Ground-state conditions on ⟨X⟩ for the mixed-field Ising antiferromagnet on the hyperoctagon lattice, g = 2.5, h = 2.5

Spins 1/2 with Pauli matrices X, Y, Z sit on the infinite hyperoctagon lattice (the cubic three-coordinated net (10,3)-a). Its 3D cell has four sites (A1 to A4), and A3(0,1,0) is A3 shifted by (0,1,0) cells. Each cell's six bonds are equivalent, with J = 1: A1–A2, A1–A3(0,1,0), A1–A4(0,0,−1), A2–A3, A2–A4, A3–A4(1,0,0).
H = Σ J ZᵢZⱼ − h Σ Xᵢ − g Σ Zᵢ counts each bond once, with g = 2.5 and h = 2.5. Bound x, the mean of ⟨X⟩ over the sites, from both sides, for every periodic state that has the least energy per site, e.

Bounds and ranges are rounded outwards (lower ends down, upper ends up). Widths and percentages come from the printed numbers.

Let z be the mean of ⟨ZZ⟩ over the bonds, x that of ⟨X⟩ over the sites and m that of ⟨Z⟩ over the sites. Then e = 1.5 z − 2.5 x − 2.5 m. A ground state is stationary, ⟨[H, O]⟩ = 0 for any local O. It is also stable, ⟨P†[H, P]⟩ ≥ 0, as no local operator P can lower its energy (Bratteli–Kishimoto–Robinson). Both conditions are linear in the state, so they survive averaging over symmetries.

Call A1 site 0 and its neighbours A2, A3(0,1,0), A4(0,0,−1) sites 1 to 3. Then
  [H, Z₀]/2i = 2.5 Y₀
  [H, Y₀]/2i = 2.5 X₀ − 2.5 Z₀ − X₀Z₁ − X₀Z₂ − X₀Z₃
For P = aZ₀ + ibY₀, stability reads a²(2.5 x) + 2ab(2.5) + b²(2.5 m + 2.5 x − 3z) ≥ 0 for all real a and b. In particular a = ±b gives 5x + 2.5 m − 3z + 5 ≥ 0 and 5x + 2.5 m − 3z − 5 ≥ 0.
Stationarity of Y₀Z₁, with equivalent strings merged, is
  −x + 2.5 ⟨X₀Z₁⟩ + 2.5 ⟨Y₀Y₁⟩ − 2.5 z − 2⟨X₀Z₁Z₂⟩ = 0.

Any state bounds e from above. These repeat a unit along the given cell vectors, perhaps with commuting or disjoint gates on top, so that interval arithmetic can evaluate them on the infinite lattice.
optimized unit | repeated by | e ≤
four unentangled spins | (1,0,0) (0,1,0) (0,0,1) | −3.0547
four spins with 6 commuting gates exp(−iθSᶻSᶻ), one a bond, in local axes | (1,0,0) (0,1,0) (0,0,1) | −3.1376
one 16-site cluster | (1,2,2) (1,2,0) (1,0,0) | −3.1130
one 12-site cluster joined by three 4-site gates | (1,1,2) (1,0,0) (0,1,−1) | −3.1429

The matrix ⟨P†Q⟩ over any list of operators is positive semidefinite in every state. A ground state averaged over symmetries keeps its energy, so entries can be equated under translations and 24 point operations, and many vanish or coincide by spin symmetries and time reversal. Optimizing over the remaining entries, or moments, is a semidefinite program, whose dual certificate is verified in interval arithmetic. The list is centred on A1, with 1 included, and reach is the sum of an operator's sites' distances from the centre, in bonds. This positivity uses X, Y, Z to reach 3 (66); H's own bond strings to reach 3 (9); other Pauli strings on bonds to reach 3 (72); products of spins two steps apart to reach 2 (81). Stability uses X, Y, Z to reach 3 (66); bond strings to reach 1 (27). The equations come from those short products O of two listed operators whose commutator needs no new moment. Each row minimizes and maximizes x, and also e where no trial energy is assumed.
row | constraints | moments | equations | x | width, of the possible 2 | e | seconds for x
1 | positivity, and e at most the unentangled state's | 886 | 0 | 0.769 to 0.955 | 9.3% | ≥ −3.1441 | 3
2 | positivity, and e at most the best trial state's | 886 | 0 | 0.872 to 0.893 | 1.1% | ≥ −3.1441 | 3
3 | positivity and stationarity, with no trial state | 886 | 58 | −0.459 to 0.884 | 67% | −3.1441 to 4.5575 | 3
4 | row 3, and stability for P on one site | 886 | 58 | 0.834 to 0.884 | 2.5% | −3.1441 to −3.0554 | 4
5 | row 3, and stability for sums of one-site operators | 991 | 88 | 0.877 to 0.884 | 0.35% | −3.1440 to −3.1336 | 5
6 | row 5, with bond strings in those sums | 1161 | 140 | 0.882 to 0.884 | 0.10% | −3.1440 to −3.1433 | 8
7 | row 6 without stationarity | 1161 | 0 | 0.881 to 0.885 | 0.20% | −3.1441 to −3.1432 | 7
8 | row 6, and e at most the best trial state's | 1161 | 140 | 0.882 to 0.884 | 0.10% | ≥ −3.1440 | 7
9 | row 8 with longer lists | 2917 | 329 | 0.883 to 0.884 | 0.050% | ≥ −3.1439 | 68

Row 9 takes X, Y, Z to reach 4 (138); H's own bond strings to reach 5 (21); three-spin products to reach 2 (81) for positivity and X, Y, Z to reach 4 (138) for stability. The trial energy alone (row 2) leaves a window of 0.021, stability and stationarity alone (row 6) leave 0.002, and together (row 8) they leave 0.002. With no wavefunction at all, the conditions prove e ≤ −3.1433, which beats every trial state here.

The rows' certificates aren't printed. Row 9 gives the best lower bound on e, and row 6 the best upper one. So −3.1439 ≤ e ≤ −3.1433. Diagonalizing 16 sites with periods (1,2,1) (1,0,1) (1,0,−1) gives an uncertified −3.1455, which the lower bound rules out for the infinite lattice.
The result is 0.883 ≤ x ≤ 0.884, from row 9. The unentangled state has 0.901, which is ruled out, and the best trial state has 0.884. Row 8 also bounds other symmetry-averaged means:
mean | proved range
z | 0.030 to 0.034
m | 0.392 to 0.394
ZZ on A1–A3 (2 steps apart) | 0.179 to 0.185
ZZ on A1–A3(−1,0,0) (3 steps apart) | 0.140 to 0.154
ZZ on A1–A1(0,1,0) (3 steps apart) | 0.140 to 0.154
ZZ on A1–A2(1,0,0) (4 steps apart) | 0.147 to 0.170

At other fields, row 6 needs no trial state to give:
h | x | e | width of e's range, relative to its lower end
1 | 0.654 to 0.766 | −1.9074 to −1.8738 | 1.8%
1.5 | 0.802 to 0.823 | −2.2904 to −2.2834 | 0.31%
2 | 0.855 to 0.859 | −2.7088 to −2.7071 | 0.063%
3 | 0.901 to 0.903 | −3.5905 to −3.5901 | 0.011%
3.5 | 0.916 to 0.917 | −4.0453 to −4.0451 | 0.0049%
4.5 | 0.937 to 0.938 | −4.9730 to −4.9729 | 0.0020%